The low levels of NeH₁₂²¹⁺ as a centred icosahedron

Nucleus 1 (charge 10) is at the origin; nuclei 2–13 (charge 1) are 2 from the origin along the cyclic shifts of (0,±2,±(√5+1)). They are held fixed. An electron in ℝ³, at distances r₁, …, r₁₃ from them, has H = −½Δ − 10/r₁ − 1/r₂ − … − 1/r₁₃ in atomic units. Which levels lie below −10.125, and in what order?

Bounds are rounded outwards (lower ones down, upper ones up). Gaps come from the printed bounds.

The point group Ih makes the sites within {2–13} equivalent. Its 10 symmetry sectors are named here by a function that belongs to each, about the centroid, (s) being the invariant one; (x,y,z) and (P₃ about a fivefold axis) are 3-fold, and (xy) is 5-fold. The second level of (s) is called 2(s). One s orbital on each of the 13 sites spans 2×(s), (x,y,z), (xy) and (P₃ about a fivefold axis).

Charge 10 alone has shells at −50, −25/2 and −50/9, and the others add −6.00 at its site. First-order perturbation theory within each shell is uncertified, and its states needn't resemble the true ones. Matched to each sector's levels by rank, it puts 1(s) near −56.00, 1(x,y,z) near −18.50, 2(s) near −18.50, 1(xy) near −11.54, 2(x,y,z) near −11.52 and 3(s) near −11.50.

By Birman–Schwinger, the levels below −(4.5)²/2 are as many as the eigenvalues above 4.5 of Σ ZᵢPᵢₙ/n, where Zᵢ is site i's charge and Pᵢₙ projects on its shell n of Sturmians (hydrogen orbitals with exponent 4.5) in the inner product of −½Δ + 10.125. Past shell N, replacing 1/n by 0 can only lower that count, and by 1/(N+1) only raise it. The larger count is finite once 22/(N+1) < 4.5, from N = 4 on. Interval arithmetic gives these numbers of levels in each sector, and of states in all:
N | (s) | (x,y,z) | (xy) | others | states | time
2 | ≥2 | ≥1 | ≥0 | ≥0 | ≥5 | 30 ms
3 | ≥2 | ≥1 | ≥0 | ≥0 | ≥5 | 30 ms
4 | 2–9 | 1–11 | 0–11 | 0–24 | 5–186 | 80 ms
6 | 2–4 | 1–3 | 0–2 | 0 | 5–23 | 70 ms
8 | 3 | 1–2 | 1 | 0 | 11–14 | 0.2 s
12 | 3 | 2 | 1 | 0 | 14 | 0.8 s
So exactly 14 states, not counting spin, lie below −10.125.

Moving the exponent from 4.5 until a count changes encloses each level E.
level | N=4 (0.2 s) | N=8 (0.3 s) | N=16 (4.7 s) | functions | last gap/(−E)
1(s) | [−76.9, −49.9] | [−64.3, −50.0] | [−58.0, −53.4] | 260 | 9%
2(s) | [−27.4, −13.1] | [−21.0, −17.1] | [−19.3, −17.8] | 260 | 8%
3(s) | [−16.6, −7.6] | [−12.7, −10.6] | [−11.90, −11.26] | 260 | 6%
1(x,y,z) | [−27.4, −12.7] | [−20.4, −15.6] | [−18.67, −18.16] | 580 | 3%
2(x,y,z) | [−16.6, −7.7] | [−12.6, −9.9] | [−11.66, −11.34] | 580 | 3%
1(xy) | [−16.5, −7.1] | [−12.0, −10.2] | [−11.563, −11.516] | 894 | 0.4%
Of 11 pairs of levels in different sectors, these columns order 3, 7 and 7. N = 16 proves 1(s) < (2(s), 1(x,y,z), overlapping) < (3(s), 2(x,y,z), 1(xy), not fully ordered).

The counts are also what Lehmann's method needs. If (H−λ)(H+10.125) is negative on the span of m independent trial functions of a sector, the top m of its counted levels lie above λ. With Ritz's upper bounds, even-tempered s, p, d and f Gaussians of that symmetry give
1(s) in [−56.0014, −55.9999], 2(s) in [−18.5016, −18.4998] and 3(s) in [−11.5358, −11.5318] (96 functions, 94 s);
1(x,y,z) in [−18.50068, −18.49991] and 2(x,y,z) in [−11.5440, −11.5409] (105 functions, 718 s);
1(xy) in [−11.5539, −11.5514] (116 functions, 694 s).
Taking the better of each pair of bounds, 1(s) < (2(s), 1(x,y,z), overlapping) < 1(xy) < 2(x,y,z) < 3(s).

Among the pairs of levels in different sectors that the first-order estimate orders, these bounds confirm 10 and reverse none.

With all lengths times 0.5, N = 16 gives 1(s) in [−62.7, −61.0], 2(s) in [−24.70, −24.13], 1(x,y,z) in [−24.491, −24.425], 1(xy) in [−16.8037, −16.7974], 2(x,y,z) in [−16.006, −15.916] and 3(s) in [−15.76, −15.22]. These enclosures don't show that any pair changes order.